LiH³⁺ at a bond length of 0.4 in a magnetic field of 3: a lower bound from the local energy, built term by term

An electron moves around two fixed nuclei on the z axis: A, of charge 3, at z = −0.2, and B, of charge 1, at z = 0.2. Its distances are a from A, b from B and ρ from the axis. A magnetic field of strength 3 is parallel to z. In the symmetric gauge, and with spin left out, it adds 3²/8 times the squared distance from the axis. E is the lowest level with angular momentum 0 about the z axis. In atomic units, without the constant Coulomb energy between A and B,
  H = −∇²/2 + V, with V = −3/a − 1/b + 9ρ²/8.
A large variational calculation gives E ≈ −6.48940 (computed), and the continuum starts at 1.5. The task is to prove a lower bound without a basis set.

Use the prolate spheroidal coordinates λ = 5(a + b)/2 and μ = 5(a − b)/2, and let p = λ² − μ², so that λ ≥ 1, −1 ≤ μ ≤ 1 and V = 9(1 − μ²)(λ² − 1)/200 − 20λ/p + 10μ/p. The lowest state is unique and has no nodes, so it is a function of λ and μ. With Δ = ∇²,
  |∇λ|² = 25(λ² − 1)/p, |∇μ|² = 25(1 − μ²)/p, ∇λ·∇μ = 0, Δλ = 50λ/p, Δμ = −50μ/p.

The local energy of φ = exp(−S) is
  W = Hφ/φ = V + ΔS/2 − |∇S|²/2.
For any state ψ of this form, integration by parts gives ⟨ψ|H − W|ψ⟩ = ∫|∇ψ − ψ∇φ/φ|²/2 ≥ 0, so E ≥ inf W (Barta's inequality). Here S must be finite inside the region. It may have cusps, but no kink across a surface, which would add a delta function to W. W is concave in the coefficients of S, so optimizing them is a convex problem with one constraint for each configuration, and only a few constraints are active. Adding a multiple of f to S changes W at the rate Δf/2 − ∇S·∇f. It can raise the best bound by at most its coefficient times the sum of these rates, weighted by the active constraints' Lagrange multipliers. Limits are for ε → 0⁺. Where W diverges, the constraint is that its leading coefficient is not negative, and the rates are those of that coefficient. The rates use the printed coefficients. Multipliers and optimized values are only computed. The multipliers add up to 1, apart from those where W diverges, and negligible ones are left out. “Proved” means that W ≥ the bound, with its denominators cleared, was verified rigorously for all configurations by Bernstein subdivision. Proved bounds are rounded down, and the gaps and their percentages come from the bounds and E as printed.

Start with S = αλ + βμ, for which
  W = −25α²(λ² − 1)/(2p) − 25β²(1 − μ²)/(2p) + 9(1 − μ²)(λ² − 1)/200 + 5(5α − 4)λ/p + 5(2 − 5β)μ/p.
With β = 0.4 and α = 0.8, E ≥ −8 is proved, which leaves a gap of 1.5 to the computed E.
At the optimum, the active constraints are:
  (1) λ = 3, μ = 1 (on the axis, 0.40 from B): W = −25α²/2 + 75α/8 − 25β/8 − 25/4, multiplier 1
  (2) λ = 1, μ = ε − 1 (at A): εW → 25α/2 + 25β/2 − 15, multiplier 0.55
  (3) λ = 1 + ε, μ = 1 (at B): εW → 25α/2 − 25β/2 − 5, multiplier 0.3
Constraint (1) lies on μ = 1, where
  W = −25α²/2 + 5(2 − 5β)/(λ² − 1) + 5(5α − 4)λ/(λ² − 1).

Each new term comes from a scan of simple ones, with constants sized from the variational wave function. Every candidate in turn is added, with all the coefficients roughly optimized, and one is picked by how much of the gap it closes, with a penalty for a long Δf. The other candidates shown are sampled afterwards, favouring those that gain, but leaving out any that beat it or nearly tie. Pairs of the candidates shown are tried too, though some may be skipped. A pair is kept only if it looks clearly better than those tried that include the term picked and have no tiny coefficient. The search also tries dropping a term that it added earlier, or changing any constant in it. These tries are reported only when they are adopted.

Round 1. About 70 candidates are tried for a term γf, including these:
  f = (1 − μ²)(λ² − 1)/(20 + λ²), Δf = (100(λ² − μ²)/(20 + λ²) − 50(1 − 8λ² − μ² + 7λ⁴ + 8λ²μ² − 7λ⁴μ²)/(20 + λ²)² + 200(λ² − 2λ⁴ − λ²μ² + λ⁶ + 2λ⁴μ² − λ⁶μ²)/(20 + λ²)³)/p.
  f = 1/(4 − μ), Δf = (50(1 − μ²)/(4 − μ)³ − 50μ/(4 − μ)²)/p.
  f = ln(10 + λ²μ²), Δf = −50(λ²μ² − 10)/(10 + λ²μ²)².
  f = (1 − μ²)(λ² − 1)/λ², Δf = 50(3/λ⁴ − 3μ²/λ⁴ − 1 − 2μ²/λ² + 3μ²)/p.
  f = (1 − μ²)(λ² − 1), Δf = 100.
  f = μ², Δf = 50(1 − 3μ²)/p.
  f = ln(3 − μ²), Δf = (50(3μ² − 1)/(3 − μ²) + 100(μ⁴ − μ²)/(3 − μ²)²)/p.
With all the coefficients optimized again:
  f | rates at (1), (2), (3) | weighted sum | best γ | bound
  (1 − μ²)(λ² − 1)/(20 + λ²) | 1.7, 0, 0 | 1.7 | no gain (meaning under about 1% of what is left to gain)
  1/(4 − μ) | −0.35, 0.5, −1.4 | −0.50 | −4.7 | −6.77
  ln(10 + λ²μ²) | −6.2, 0, 0 | −6.2 | no gain
  (1 − μ²)(λ² − 1)/λ² | 5.6, 0, 0 | 5.6 | no gain
  (1 − μ²)(λ² − 1) | 50, 0, 0 | 50 | 0.0059 | −7.71
  μ² | −6.3, −25, −25 | −28 | −0.067 | −6.81
  ln(3 − μ²) | 3.1, 13, 13 | 14 | 0.17 | −6.84
Keep 1/(4 − μ), so that S = αλ + βμ + γ/(4 − μ).
With γ = −5, β = 0.726 and α = 0.71, E ≥ −6.79 is proved, which leaves a gap of 0.30.
At the optimum, the active constraints are:
  (1) λ = 1.66, μ = 0.22 (0.29 from B): multiplier 0.52
  (2) λ = 2.3, μ = −1 (on the axis, 0.26 from A): multiplier 0.48
Constraint (2) lies on μ = −1, where
  W = −25α²/2 + (25β + γ − 10)/(λ² − 1) + 5(5α − 4)λ/(λ² − 1).

Round 2. About 70 candidates are tried for a term δf, including these:
  f = ln(20 + λ²), Δf = (50(3λ² − 1)/(20 + λ²) + 100(λ² − λ⁴)/(20 + λ²)²)/p.
  f = 1/(1 + λ − μ), Δf = −50/((1 + λ − μ)³(λ − μ)).
  f = 1/(2 − μ), Δf = (50(1 − μ²)/(2 − μ)³ − 50μ/(2 − μ)²)/p.
  f = μ²/(1 + μ²), Δf = (50(1 − 3μ²)/(1 + μ²) + 50(7μ⁴ − 5μ²)/(1 + μ²)² + 200(μ⁴ − μ⁶)/(1 + μ²)³)/p.
  f = ln(3 − μ²).
  f = λ(1 − μ²)(λ² − 1)/(2 + λ), Δf = (−50(3λ − 5λ³ − λμ² + 3λ³μ²)/(2 + λ) − 50(1 − 5λ² − μ² + 4λ⁴ + 5λ²μ² − 4λ⁴μ²)/(2 + λ)² + 50(λ − 2λ³ − λμ² + λ⁵ + 2λ³μ² − λ⁵μ²)/(2 + λ)³)/p.
With all the coefficients optimized again:
  f | rates at (1), (2) | weighted sum | best δ | bound
  ln(20 + λ²) | 1.1, −0.22 | 0.47 | 0.16 | −6.719
  1/(1 + λ − μ) | 0.18, 0.86 | 0.51 | 0.058 | −6.756
  1/(2 − μ) | −0.13, 0.65 | 0.24 | 0.17 | −6.740
  μ²/(1 + μ²) | 4.4, −2.9 | 0.90 | 0.0087 | −6.769
  ln(3 − μ²) | −2.3, 5.8 | 1.6 | 0.033 | −6.740
  λ(1 − μ²)(λ² − 1)/(2 + λ) | 15, 27 | 21 | 0.012 | −6.610
Keep λ(1 − μ²)(λ² − 1)/(2 + λ), so that S = αλ + βμ + γ/(4 − μ) + δλ(1 − μ²)(λ² − 1)/(2 + λ).
With δ = 0.012, γ = −4.3, β = 0.689 and α = 0.694, E ≥ −6.613 is proved, which leaves a gap of 0.12.
At the optimum, the active constraints are:
  (1) λ = 2.8, μ = −0.2 (0.52 from A): multiplier 0.45
  (2) λ = 1.66, μ = 0.3 (0.27 from B): multiplier 0.41
  (3) λ = 1.5, μ = −1 (on the axis, 0.10 from A): W = −25α²/2 + 30α + 20β + 4γ/5 + 150δ/7 − 32, multiplier 0.14

Round 3. About 70 candidates are tried for a term ηf, including these:
  f = ln(2 + λ), Δf = (50λ/(2 + λ) − 25(λ² − 1)/(2 + λ)²)/p.
  f = λ(1 − μ²)(λ² − 1)/(10 + λ), Δf = (−50(3λ − 5λ³ − λμ² + 3λ³μ²)/(10 + λ) − 50(1 − 5λ² − μ² + 4λ⁴ + 5λ²μ² − 4λ⁴μ²)/(10 + λ)² + 50(λ − 2λ³ − λμ² + λ⁵ + 2λ³μ² − λ⁵μ²)/(10 + λ)³)/p.
  f = λ², Δf = 50(3λ² − 1)/p. It makes ε²W → −50η² at λ = 1/ε + 1, μ = 1, so η = 0.
  f = μ⁴, Δf = 100(3μ² − 5μ⁴)/p.
  f = 1/(10 + λ − μ), Δf = −500/((10 + λ − μ)³(λ − μ)).
  f = ln(20 + λ²).
With all the coefficients optimized again:
  f | rates at (1), (2), (3) | weighted sum | best η | bound
  ln(2 + λ) | −2.0, 0.43, 2.6 | −0.36 | −0.16 | −6.558
  λ(1 − μ²)(λ² − 1)/(10 + λ) | −5.3, 6.5, 6.5 | 1.2 | 0.0076 | −6.605
  μ⁴ | 0.76, 4.0, −80 | −9.2 | −0.00094 | −6.604
  1/(10 + λ − μ) | 0.049, −0.059, 0.060 | 0.0063 | 4.0 | −6.594
  ln(20 + λ²) | −1.1, 1.1, 2.6 | 0.32 | 0.18 | −6.567
Keep ln(2 + λ), so that S = αλ + βμ + γ/(4 − μ) + δλ(1 − μ²)(λ² − 1)/(2 + λ) + η ln(2 + λ).
With η = −0.16, δ = 0.007, γ = −4.2, β = 0.682 and α = 0.7435, E ≥ −6.561 is proved, which leaves a gap of 0.072.
At the optimum, the active constraints are:
  (1) λ = 2.98, μ = −0.56 (0.48 from A): multiplier 0.6
  (2) λ = 1.27, μ = 0.31 (0.19 from B): multiplier 0.26
  (3) λ = 1.54, μ = −1 (on the axis, 0.11 from A): multiplier 0.13
  (4) λ = 2000, μ = 1 (on the axis, 400 from B): multiplier 0.01

Round 4. About 60 candidates are tried for a term ζf, including these:
  f = (1 − μ²)(λ² − 1)/(2 + λ²), Δf = (100(λ² − μ²)/(2 + λ²) − 50(1 − 8λ² − μ² + 7λ⁴ + 8λ²μ² − 7λ⁴μ²)/(2 + λ²)² + 200(λ² − 2λ⁴ − λ²μ² + λ⁶ + 2λ⁴μ² − λ⁶μ²)/(2 + λ²)³)/p.
  f = λ(1 − μ²)(λ² − 1)/(10 + λ).
  f = λμ², Δf = 50(λ − 2λμ²)/p.
  f = 1/(2 − μ).
  f = λμ³, Δf = 50λ(3μ − 5μ³)/p.
With all the coefficients optimized again:
  f | rates at (1), (2), (3), (4) | weighted sum | best ζ | bound
  (1 − μ²)(λ² − 1)/(2 + λ²) | −2.7, 4.3, 11, 0.000012 | 0.93 | 0.0015 | −6.557
  λ(1 − μ²)(λ² − 1)/(10 + λ) | −4.0, 6.4, 6.7, 50 | 0.64 | 0.0060 | −6.556
  λμ² | 1.4, 12, −46, −19 | −2.2 | −0.0018 | −6.556
  1/(2 − μ) | 0.21, −0.65, 2.0, −0.0000063 | 0.22 | 0.13 | −6.531
  λμ³ | −6.9, 14, 74, −19 | 8.9 | 0.0021 | −6.549
Keep 1/(2 − μ), so that S = αλ + βμ + γ/(4 − μ) + δλ(1 − μ²)(λ² − 1)/(2 + λ) + η ln(2 + λ) + ζ/(2 − μ).
With ζ = 0.13, η = −0.17, δ = 0.0072, γ = −4.92, β = 0.6995 and α = 0.7425, E ≥ −6.532 is proved, which leaves a gap of 0.043.

In all, S = 0.7425λ + 0.6995μ − 4.92/(4 − μ) + 0.0072λ(1 − μ²)(λ² − 1)/(2 + λ) − 0.17 ln(2 + λ) + 0.13/(2 − μ)
gives E ≥ −6.532. The gap is 2.8% of the first one, and 0.53% of the binding energy. Optimized, all the terms give −6.531, and leaving out one that was added earlier would give:
  without 1/(4 − μ): −6.74
  without λ(1 − μ²)(λ² − 1)/(2 + λ): −6.684
  without ln(2 + λ): −6.587